Is the CCSD density matrix that of any state? Formaldazine (H₂CNNCH₂) with its H1–C1–N1–N2 dihedral at 70°, (6e, 6o)

The model geometry is C2, with these bond lengths in Å: C1–N1, C2–N2 1.26; N1–N2 1.27; C1–H1, C2–H3 1.09; C1–H2, C2–H4 1.08. Angles: N2–N1–C1 132°, H1–C1–N1 124°, H2–C1–N1 118°. Dihedrals: C2–N2–N1–C1 102°, N2–N1–C1–H1 −10°, H2–C1–N1–N2 169°. From there the two halves turn rigidly about C1–N1, until the dihedral H1–C1–N1–N2 is 70°. H is the Coulomb Hamiltonian of 6 electrons in the 6 natural orbitals of a singlet CASSCF/6-31G solution, with 12 inner orbitals kept full. This finite model is defined by its integrals in double precision, and its lower bounds say nothing about the continuum.

Orbitals (main atomic weights):
1: σ(C1–N1); N1 2p 48%, C1 2p 31%
2: π(C2–N2); N2 2p 43%, C2 2p 36%
3: π(C1–N1); C1 2p 40%, N1 2p 38%
4: π*(C1–N1); C1 2p 46%, N1 2p 30%
5: π*(N1–N2, C2–N2); C2 2p 40%, N2 2p 39%
6: σ*(C1–N1); C1 2p 30%, C1 2s 22%, N1 2p 22%

The determinant Φ with occupations |222000⟩ lies at −186.6677 hartree. E is H's lowest singlet eigenvalue, in millihartree (mEh) from there, and −E will be called the correlation energy. Which positivity conditions do the CCSD moments break, and does that take the CCSD energy below E?

Energy bounds are rounded outwards (lower ones down, upper ones up), and the Hartree–Fock, MP2, CCSD and CCSD(T) energies towards E. The bounds' gaps, and the percentages that follow, come from the printed numbers.

⟨H⟩ is linear in the one- and two-electron density matrices (the moments), so its minimum under conditions that every state obeys is a lower bound, here certified in interval arithmetic. The minimizing moments are called the optimum. With annihilators a, occupations n = a†a and their total N, ⟨B†B⟩ ≥ 0 for any linear combination B of monomials aa (D), a†a† (Q) or a†a (G). For aaa (T1) or a†aa (T2), the three-electron terms cancel in ⟨B†B + BB†⟩ ≥ 0. The moments are spin-invariant, and obey the sum rules ⟨X(N − 6)⟩ = ⟨XS_z⟩ = 0 for X = 1 or a†a.

Full CI (175 singlet functions) gives a state Ψ with the leading weights |222000⟩ 0.883, |220200⟩ 0.035, |211110⟩ 0.018, |202020⟩ 0.017, |202110⟩ 0.0077, |211020⟩ 0.0057. Ψ proves E ≤ −110.711 and is numerically exact, so a lower bound's gap to that is its own slack. MP2, CCSD (iterated from the CISD amplitudes) and CCSD(T) are floating-point values for the same H, on the restricted Hartree–Fock solution that Φ relaxes to. Its HOMO–LUMO gap is 0.54 hartree. In mEh from Φ, it lies at −0.650, MP2 at −74.154, CCSD at −110.055 and CCSD(T) at −110.363.

The CCSD moments are symmetrized matrix elements between its left (Λ) and right states. They obey the sum rules and give its energy, but since the two states differ, squares need not be positive. Like the optima, they are uncertified. In this selection, n with no arrow counts both spins, and S is an orbital's spin.
rounded mean of | Ψ | CCSD | DQG+T1+T2 | DQG
n₁ | 1.983 | 1.983 | 1.983 | 1.981
n₂ | 1.905 | 1.906 | 1.905 | 1.902
n₃ | 1.871 | 1.872 | 1.870 | 1.861
n₄ | 0.131 | 0.129 | 0.131 | 0.141
n₅ | 0.093 | 0.092 | 0.093 | 0.095
n₆ | 0.017 | 0.017 | 0.018 | 0.019
a†₄↑a†₄↓a₃↓a₃↑ | −0.184 | −0.184 | −0.184 | −0.196
a†₅↑a†₅↓a₂↓a₂↑ | −0.135 | −0.136 | −0.135 | −0.141
a†₄↑a†₄↓a₂↓a₂↑ | −0.067 | −0.066 | −0.067 | −0.079
S₄·S₅ | −0.022 | −0.024 | −0.022 | −0.019
S₂·S₃ | −0.020 | −0.021 | −0.020 | −0.017

An eigenvalue is the least value of a condition's mean square over B with coefficients of norm 1. For the CCSD moments:
condition | eigenvalue | its operator B
D | −0.00029 | 0.87 a₅↓a₅↑ − 0.32 a₅↓a₄↑ + 0.32 a₅↑a₄↓ + 0.11 a₃↓a₃↑ + 0.10 a₄↓a₄↑ + …
Q | −0.00025 | 0.84 a†₂↑a†₂↓ − 0.35 a†₂↑a†₃↓ + 0.35 a†₂↓a†₃↑ + 0.12 a†₃↑a†₃↓ + 0.11 a†₄↑a†₄↓ + …
G | −0.00027 | 0.67 a†₂↑a₅↑ + 0.67 a†₂↓a₅↓ − 0.12 a†₂↑a₄↑ − 0.12 a†₂↓a₄↓ − 0.10 a†₃↑a₅↑ + …
T1 | above −10⁻⁵ | –
T2 | −0.0011 | 0.34 n₅↑a₃↑ + 0.33 n₄↓a₃↑ + 0.31 n₄↑a₃↑ + 0.29 n₅↓a₃↑ + 0.29 n₅↓a₂↑ + …

CCSD violates D, for example on orbitals 1 [σ(C1–N1)], 2 [π(C2–N2)], 3 [π(C1–N1)], 4 [π*(C1–N1)] and 5 [π*(N1–N2, C2–N2)]. Take B₁ = a₃↑a₁↑, B₂ = a₃↑a₂↑ and B₃ = a₅↑a₄↑.
rounded mean of | Ψ | CCSD
B₁†B₁ = n₁↑n₃↑ | 0.928042 | 0.928518
B₂†B₂ = n₂↑n₃↑ | 0.890991 | 0.889387
B₃†B₃ = n₄↑n₅↑ | 0.003210 | 0.000210
B₁†B₂ = n₃↑a†₁↑a₂↑ | 0.000042 | 0.000110
B₁†B₃ = a†₁↑a†₃↑a₅↑a₄↑ | 0.004717 | 0.004588
B₂†B₃ = a†₂↑a†₃↑a₅↑a₄↑ | −0.013495 | −0.013428
For B = B₁ − 2B₂ − 134B₃, the last column gives ⟨B†B⟩ = 0.928518 + 4×0.889387 + 17956×0.000210 − 4×0.000110 − 268×0.004588 − 536×0.013428 = −0.170606, against 53.633122 in Ψ.

CCSD violates Q, for example on orbitals 1 [σ(C1–N1)], 3 [π(C1–N1)] and 6 [σ*(C1–N1)]. Take B₁ = a†₆↑a†₆↓, B₂ = a†₃↑a†₃↓ and B₃ = a†₁↑a†₁↓.
rounded mean of | Ψ | CCSD
B₁†B₁ = (1−n₆↑)(1−n₆↓) = 1 − n₆↑ − n₆↓ + n₆↑n₆↓ | 0.98674 | 0.98704
B₂†B₂ = (1−n₃↑)(1−n₃↓) = 1 − n₃↑ − n₃↓ + n₃↑n₃↓ | 0.04724 | 0.04581
B₃†B₃ = (1−n₁↑)(1−n₁↓) = 1 − n₁↑ − n₁↓ + n₁↑n₁↓ | 0.00392 | 0.00369
B₁†B₂ = a₆↓a₆↑a†₃↑a†₃↓ = a†₃↑a†₃↓a₆↓a₆↑ | −0.01159 | −0.01148
B₁†B₃ = a₆↓a₆↑a†₁↑a†₁↓ = a†₁↑a†₁↓a₆↓a₆↑ | −0.06047 | −0.05987
B₂†B₃ = a₃↓a₃↑a†₁↑a†₁↓ = a†₁↑a†₁↓a₃↓a₃↑ | 0.00290 | 0.00296
For B = B₁ − B₂ + 16B₃, the last column gives ⟨B†B⟩ = 0.98704 + 0.04581 + 256×0.00369 + 2×0.01148 − 32×0.05987 − 32×0.00296 = −0.01011, against 0.03284 in Ψ.

The lower bounds L are:
conditions | L | gap over −E | seconds
DQ | −310.354 | 180% | 0.2
DQG | −114.823 | 3.7% | 0.3
DQG+T1 | −111.753 | 0.94% | 0.6
DQG+T1+T2 | −110.803 | 0.083% | 3.5
Each comes with an identity ⟨H⟩ − L = a sum of squares, which holds for any moments that obey the sum rules. Split by condition, the certificates found give, in mEh:
certificate | moments | D | Q | G | T1 | T2 | rounding | ⟨H⟩ − L
DQ | Ψ | 95.884 | 103.759 | – | – | – | 0.000 | 199.643
DQ | CCSD | 96.288 | 104.011 | – | – | – | 0.000 | 200.299
DQG | Ψ | 0.590 | 0.317 | 3.204 | – | – | 0.001 | 4.112
DQG | CCSD | 0.594 | 0.314 | 3.859 | – | – | 0.001 | 4.768
DQG+T1 | Ψ | 0.046 | 0.054 | 0.610 | 0.331 | – | 0.001 | 1.042
DQG+T1 | CCSD | −0.004 | 0.028 | 1.274 | 0.399 | – | 0.001 | 1.698
DQG+T1+T2 | Ψ | 0.000 | 0.000 | 0.029 | 0.001 | 0.060 | 0.002 | 0.092
DQG+T1+T2 | CCSD | 0.001 | 0.011 | 0.110 | 0.006 | 0.621 | −0.001 | 0.748

CCSD is at least 0.656 mEh above E (about 0.59% of −E), although no state has its moments. CCSD(T) is at least 0.348 mEh above E (about 0.31% of −E). MP2 is at least 36.557 mEh above E (about 33% of −E).